Is there a gap in a qubit chain with the move 0101 ↔ 1100?

Each site of an infinite chain has the states |0⟩, |1⟩, and H = Σhᵢ, where hᵢ acts on 4 consecutive sites as P₁ + 2P₂, with orthogonal projectors on
P₁: |0101⟩ − |1100⟩
P₂: the span of |1000⟩, |1011⟩
Bound Δ, the infimum of the positive spectrum over all finite defects and domain walls between zero-energy states.

All bounds are rounded outwards (lower ones down, upper ones up). The percentage width comes from the printed bounds, as does the percentage after “at least”, which is rounded down.

The moves conserve the count N(1). Up to period 3, the repeating patterns on which no term acts are 0, 1 and 001.

Upper bounds. H maps a finite defect in such patterns only to other shapes and positions of it, and any positive level among these is at least Δ. A search of thousands of defects for low levels gave these examples:
- …000 10011 000… and …000 1000101 000… form a closed class, which stays in place. On it 2H = [[5,−1], [−1,9]]. Here the lowest level is (7 − √5)/2 ≤ 2.382.
- …000 1 000… cannot move. On it H = 2.
- …000 10 111… and …000 1100 111… form a closed class, which stays in place. On it 2H = [[5,−1], [−1,1]]. Here the lowest level is (3 − √5)/2 ≤ 0.381967.

On 5 sites, h₁+h₂ splits the strings on which it acts into connected classes:
00101 01100 (and 1 more with this spectrum): [[1,−1], [−1,1]]/2, eigenvalues 0, 1
01000 (and 5 more with this spectrum): 2
01010 11000 (and 1 more with this spectrum): [[1,−1], [−1,5]]/2, characteristic polynomial x² − 3x + 1, eigenvalues (3 − √5)/2, (3 + √5)/2

On 7 sites, h₁+h₂+h₃+h₄ has these classes:
0000101 0001100 (and 2 more with this spectrum): [[1,−1], [−1,1]]/2, eigenvalues 0, 1
0001000 (and 31 more with this spectrum): 2
0001010 0011000 (and 13 more with this spectrum): [[1,−1], [−1,5]]/2, characteristic polynomial x² − 3x + 1, eigenvalues (3 − √5)/2, (3 + √5)/2
0010101 0011100 0110001: [[2,−1,−1], [−1,1,0], [−1,0,5]]/2, characteristic polynomial 4x³ − 16x² + 15x − 2, eigenvalues 0.159, 1.18, 2.66
0100101 0101100 1100100: [[1,−1,0], [−1,6,−1], [0,−1,1]]/2, characteristic polynomial (2x − 1)(2x² − 7x + 2), eigenvalues (7 − √33)/4, 1/2, (7 + √33)/4
0101000 1100000 (and 1 more with this spectrum): [[5,−1], [−1,5]]/2, eigenvalues 2, 3
0101010 0111000 1100010 (and 2 more with this spectrum): [[2,−1,−1], [−1,5,0], [−1,0,5]]/2, characteristic polynomial (2x − 5)(2x² − 7x + 4), eigenvalues (7 − √17)/4, 5/2, (7 + √17)/4
0101011 0111001 1100011: [[6,−1,−1], [−1,1,0], [−1,0,5]]/2, characteristic polynomial 4x³ − 24x² + 39x − 12, eigenvalues 0.399, 2.23, 3.37
1001010 1011000: [[1,−1], [−1,9]]/2, characteristic polynomial x² − 5x + 2, eigenvalues (5 − √17)/2, (5 + √17)/2
1011011: 4

A short certificate, checked exactly, is M = 0.42{h₁,h₂} + 0.09{h₂,h₃} + 0.17{h₃,h₄} + 0.32{h₄,h₅} + 0.46{h₁,h₃} + 0.47{h₂,h₄} + 0.07{h₃,h₅} + 0.87{h₁,h₄} + 0.13{h₂,h₅} + {h₁,h₅} + ΣᵢΣ_P aᵢ(P) g(P) Pᵢ ≥ 0, where h = Σg(P) P:
projector | g | a₁, a₂, a₃, a₄, a₅ | g − Σa
P₁ | 1 | 0.27, 0.1, 0.13, 0.32, 0.05 | 0.13
P₂ | 2 | 0.01, 1, 0.1, 0.3, 0.46 | 0.13
The anticommutators have total weight 1 at each distance up to 4, as in H², and farther terms commute and have products ≥ 0. So the translates of M add up to at most H² − 0.13H, and Δ ≥ 0.13.

Lower bounds. Let εₘ be the least nonzero level of m consecutive terms with open ends. Terms more than 3 apart commute, so their products are ≥ 0, and ‖h‖ ≤ 2. Squaring the block and adding its translates, as Knabe did, then gives Δ ≥ (mεₘ − 3² × 2)/(m − 3), which no length below makes positive. More flexibly, a semidefinite program makes Σᵢⱼhᵢhⱼ/(m − |i − j|) − γΣhᵢ/m + Y⊗1 − 1⊗Y ≥ 0 on the block, where Y acts on the excited states of m − 1 terms, within each class of strings that they connect. Over all translates Y cancels and only distant products are missing, so H² ≥ γH and Δ ≥ γ.
m | largest matrix | εₘ ≥ | in the class of | unknowns in Y | γ | seconds
4 | 3 | 0.1593 | 0010101 | 47 | fails (≈ −0.34) | 0.07
5 | 5 | 0.1593 | 00010101 | 123 | 0.362 | 0.7
6 | 5 | 0.1593 | 000010101 | 299 | 0.365 | 2
7 | 8 | 0.1593 | 0000010101 | 696 | 0.381966 | 4
8 | 8 | 0.1593 | 00000010101 | – | not run | 0.4
9 | 13 | 0.1593 | 000000010101 | – | not run | 0.7

What mattered at m = 7. Each version of that inequality is limited by a worst block state (uncertified), whose products at distance 0, 1, … add up to about the best γ, in units of its energy. With Y = 0 it has ≈0, ≈0, ≈0, 36, ≈0, ≈0, 64% of its energy on successive terms (averaged over degenerate states), whereas Y forces equal shares.
version | % of its energy in the leading parts of h | products by distance | γ
Y = 0 | P₁: 64, P₂: 36 | 1.363, ≈0, ≈0, −1.683, ≈0, ≈0, ≈0 | none
no products beyond distance 3 | P₁: 67, P₂: 33 | 1.333, −0.667, ≈0, −0.667 | none
full | P₁: 72, P₂: 28 | 1.276, −0.894, ≈0, ≈0, ≈0, ≈0, ≈0 | 0.381966

So 0.381966 ≤ Δ ≤ 0.381967, a width of under 0.001% of the upper bound. The level ε₉ ≤ 0.1594, with ≈0, ≈0, ≈0, ≈0, ≈0, ≈0, 61, 18, 21% of its energy on successive terms, lies at least 58% below Δ: the ends put it inside the bulk gap.